Delsarte–Yudin bounds for 58 particles on the sphere S² with the Riesz repulsion 1/r⁶

N = 58 classical particles lie on the unit sphere in ℝ³, and r is the chord between two. The energy E sums 1/r⁶ over all 1653 pairs, and E₀ is its minimum.

Bounds are rounded outwards (lower ones down, upper ones up). Gaps come from the printed bounds, and shares of the gap are rounded so that they add up.

With t = x·y = 1 − r²/2, a pair has f(t) = 1/(2 − 2t)³. The zonal polynomials of S² are P₁ = t, P₂ = (3t² − 1)/2, P₃ = (5t³ − 3t)/2, P₄ = (35t⁴ − 30t² + 3)/8, P₅ = (63t⁵ − 70t³ + 15t)/8, P₆ = (231t⁶ − 315t⁴ + 105t² − 5)/16, P₇ = (429t⁷ − 693t⁵ + 315t³ − 35t)/16, … By the addition theorem, each structure factor S_k = 1 + (1/29) Σ_pairs P_k(t) is a sum of squares. For h = Σ c_k P_k,
E = 1682 c₀ − 29 h(1) + Σ_pairs (f − h) + 29 Σ_(k≥1) c_k S_k,
so E₀ ≥ 1682 c₀ − 29 h(1) if h ≤ f and c₁, c₂, … ≥ 0.

Where should h touch f? The uniform moments are ⟨t^j⟩ = 0, 1/3, 0, 1/5, 0, 1/7, 0, 1/9, 0, … If S₁ to S_m vanished, a particle's 57 partners would have Σ t^j = 58⟨t^j⟩ − 1 = −1, 55/3, −1, 53/5, −1, 51/7, −1, 49/9, −1, … up to j = m. Rule m, the Gauss or Radau quadrature for these sums, puts w partners at each root t of a polynomial. As f's derivatives are nonnegative, its Hermite interpolant there is an h ≤ f. Each has c_k ≥ 0, and proves E₀ ≥ 29 Σ w f. The last column is the rule's own 1 + Σ w P_(m+1)(t), which no real configuration can make negative. The table skips some m, and its entries are calculated from the unrounded t and w.
m | polynomial | t (w) | f(t) | lower bound | S_(m+1)
1 | 57t + 1 | −0.018 (57) | 0.1186 | 196 | −27
2 | (t + 1)(42t − 13) | −1 (14.24), 0.310 (42.76) | 0.01563, 0.3797 | 477 | −30
3 | 81t² + 3t − 26 | −0.585 (28.45), 0.548 (28.55) | 0.03137, 1.357 | 1149 | −20
4 | (t + 1)(65t² − 23t − 13) | −1 (6.32), −0.304 (29.14), 0.658 (21.55) | 0.01563, 0.05637, 3.121 | 2000 | −22
7 | 735t⁴ + 70t³ − 600t² − 30t + 57 | −0.865 (9.83), −0.357 (18.43), 0.306 (18.48), 0.820 (10.26) | 0.01928, 0.05003, 0.3745, 21.50 | 6630 | −13
10 | (t + 1)(1617t⁵ − 420t⁴ − 1470t³ + 280t² + 245t − 20) | −1 (1.54), −0.811 (8.87), −0.417 (13.49), 0.078 (14.55), 0.543 (11.89), 0.867 (6.66) | 0.01563, 0.02103, 0.04394, 0.1593, 1.311, 53.54 | 10885 | −9.1
12 | (t + 1)(1716t⁶ − 99t⁵ − 1980t⁴ + 90t³ + 540t² − 15t − 20) | −1 (1.07), −0.868 (6.27), −0.582 (10.07), −0.195 (12.05), 0.224 (11.9), 0.602 (9.71), 0.876 (5.93) | 0.01563, 0.01917, 0.03157, 0.07331, 0.2680, 1.989, 65.28 | 11921 | −1.8
13 | degree 7 | −0.968 (2.45), −0.818 (6.27), −0.541 (9.67), −0.169 (11.59), 0.236 (11.56), 0.606 (9.56), 0.876 (5.9) | 0.01640, 0.02079, 0.03419, 0.07827, 0.2805, 2.039, 65.81 | 11960 | 8.8
At m = 14, the rule has a root outside (−1, 1). Rule 13 has S₁₅ = 9.4, S₁₆ = −7.3, S₁₇ = −0.12, S₁₈ = 0.58, S₁₉ = −0.51.

For an explicit h of degree 7, round the nodes to −0.9, −0.9, −0.4, −0.4, 0.3, 0.3, 0.8, 0.8 (doubled where h is tangent). Calculated unrounded and shown to 4 decimals, f's divided differences are
order 0: 0.0182, 0.0182, 0.0456, 0.0456, 0.3644, 0.3644, 15.625, 15.625
order 1: 0.0288, 0.0547, 0.0976, 0.4555, 1.5618, 30.5211, 234.375
order 2: 0.0518, 0.0859, 0.5113, 1.5804, 57.9186, 407.7077
order 3: 0.0683, 0.3545, 1.5273, 46.9484, 699.5783
order 4: 0.2385, 0.9773, 37.8509, 543.8582
order 5: 0.6157, 21.6903, 421.6727
order 6: 12.3969, 235.2838
order 7: 131.1099
h = 0.0182 + 0.0288(t + 0.9) + 0.0518(t + 0.9)² + 0.0683(t + 0.9)²(t + 0.4) + 0.2385(t + 0.9)²(t + 0.4)² + 0.6157(t + 0.9)²(t + 0.4)²(t − 0.3) + 12.3969(t + 0.9)²(t + 0.4)²(t − 0.3)² + 131.1099(t + 0.9)²(t + 0.4)²(t − 0.3)²(t − 0.8)
= −0.9637 + 1.2865t + 21.6524t² − 0.9822t³ − 121.4734t⁴ − 61.1232t⁵ + 169.7288t⁶ + 131.1099t⁷
= 6.2061 + 18.2049 P₁ + 25.8448 P₂ + 28.0637 P₃ + 25.1371 P₄ + 19.1327 P₅ + 11.7561 P₆ + 4.8899 P₇.
Here f − h = (t + 0.9)²(t + 0.4)²(t − 0.3)²(t − 0.8)² f⁽⁸⁾(ξ)/40320 ≥ 0, h(1) = 139.235 and E₀ ≥ 6400.

Rule 13 violates S₁₆ ≥ 0. Linear programs go further, with h ≤ f proved in interval arithmetic.
degree | k > 13 held at S_k ≈ 0 | nearest shells t (w) with w ≥ 0.01, uncertified | lower bound | next S_k ≤ −0.002 (k ≤ 36) | seconds
16 | 16 | 0.24 (11.41), 0.606 (9.52), 0.876 (5.89) | 11967 | S₁₇ = −7.4 | 0.08
17 | 16, 17 | 0.252 (10.75), 0.608 (9.42), 0.876 (5.88) | 11979 | S₁₈ = −6.2 | 0.09
18 | 16, 17, 18 | 0.295 (7.36), 0.611 (9.19), 0.876 (5.87) | 11997 | S₁₉ = −4.4 | 0.06
19 | 16, 17, 18, 19 | 0.392 (3.36), 0.616 (8.72), 0.877 (5.84) | 12016 | S₂₀ = −3.1 | 0.06
36 | 15, 16, 17, 18, 19, 20, 21, 22, 23, 27, 31, 32, 33, 34, 35 | 0.544 (4.86), 0.644 (5.34), 0.877 (5.78) | 12067 | – | 0.2

The best of 1000 numerical descents has, numerically, the point group C2, 29 kinds of site and the Delaunay coordinations 5 (×12), 6 (×46), with t from −1 to 0.897. Its verified energy gives 12067 ≤ E₀ ≤ 12626. Relative to the upper bound, the gap is 98% at degree 1, 96% at 2, 91% at 3, 84% at 4, 47% at 7, 14% at 10, 5.6% at 12, 5.3% at 13, 5.2% at 16, 5.1% at 17, 5.0% at 18, 4.8% at 19 and 4.4% at 36.

Of the remaining gap of 559, Σ (f − h) supplies 51.5% (all shares are uncertified, and from unrounded values). Here the trial's pairs are assigned to the relaxed optimum's nearest shell in t, for the first 7 of 14:
r | partners, relaxed | partners, trial | share of gap
0.496 | 5.78 | 5.86 | 48.5%
0.844 | 5.34 | 5.28 | 2.5%
0.955 | 4.86 | 4.59 | 0.1%
1.142 | 0.53 | 1.83 | under 0.1%
1.241 | 9.08 | 7.45 | under 0.1%
1.356 | 2.71 | 3.34 | under 0.1%
1.491 | 2.43 | 3.1 | under 0.1%
The S_k supply 48.5%, with 19.2% from those that the next table leaves out. Forbidding P_k at degree 36 adds the last column to the relative gap. A 0 means zero within the solvers' tolerance.
k | c_k | relaxed S_k | trial S_k | share of gap | loss
1 | 57.8 | 0 | 0 | 0% | 95%
2 | 86.2 | 0 | 0.00022 | 0.1% | 93%
10 | 18.9 | 0 | 0.053 | 5.2% | 15%
11 | 8.52 | 0 | 0.0068 | 0.3% | 8.0%
12 | 2.50 | 0 | 0.58 | 7.5% | 1.8%
13 | 0 | 0.38 | 1.3 | 0% | 0
14 | 0 | 12 | 8.2 | 0% | 0
15 | 1.06 | 0 | 0.86 | 4.7% | 0.040%
16 | 2.32 | 0 | 0.34 | 4.2% | 0.42%
17 | 3.02 | 0 | 0.46 | 7.3% | 0.37%

No slack term can exceed the gap, so a ground state has every r ≥ 0.32 (by interval bounds on the last f − h; the trial's least is 0.455) and S₁ ≤ 559/(29c₁) ≤ 0.34, or |Σx| ≤ 4.5.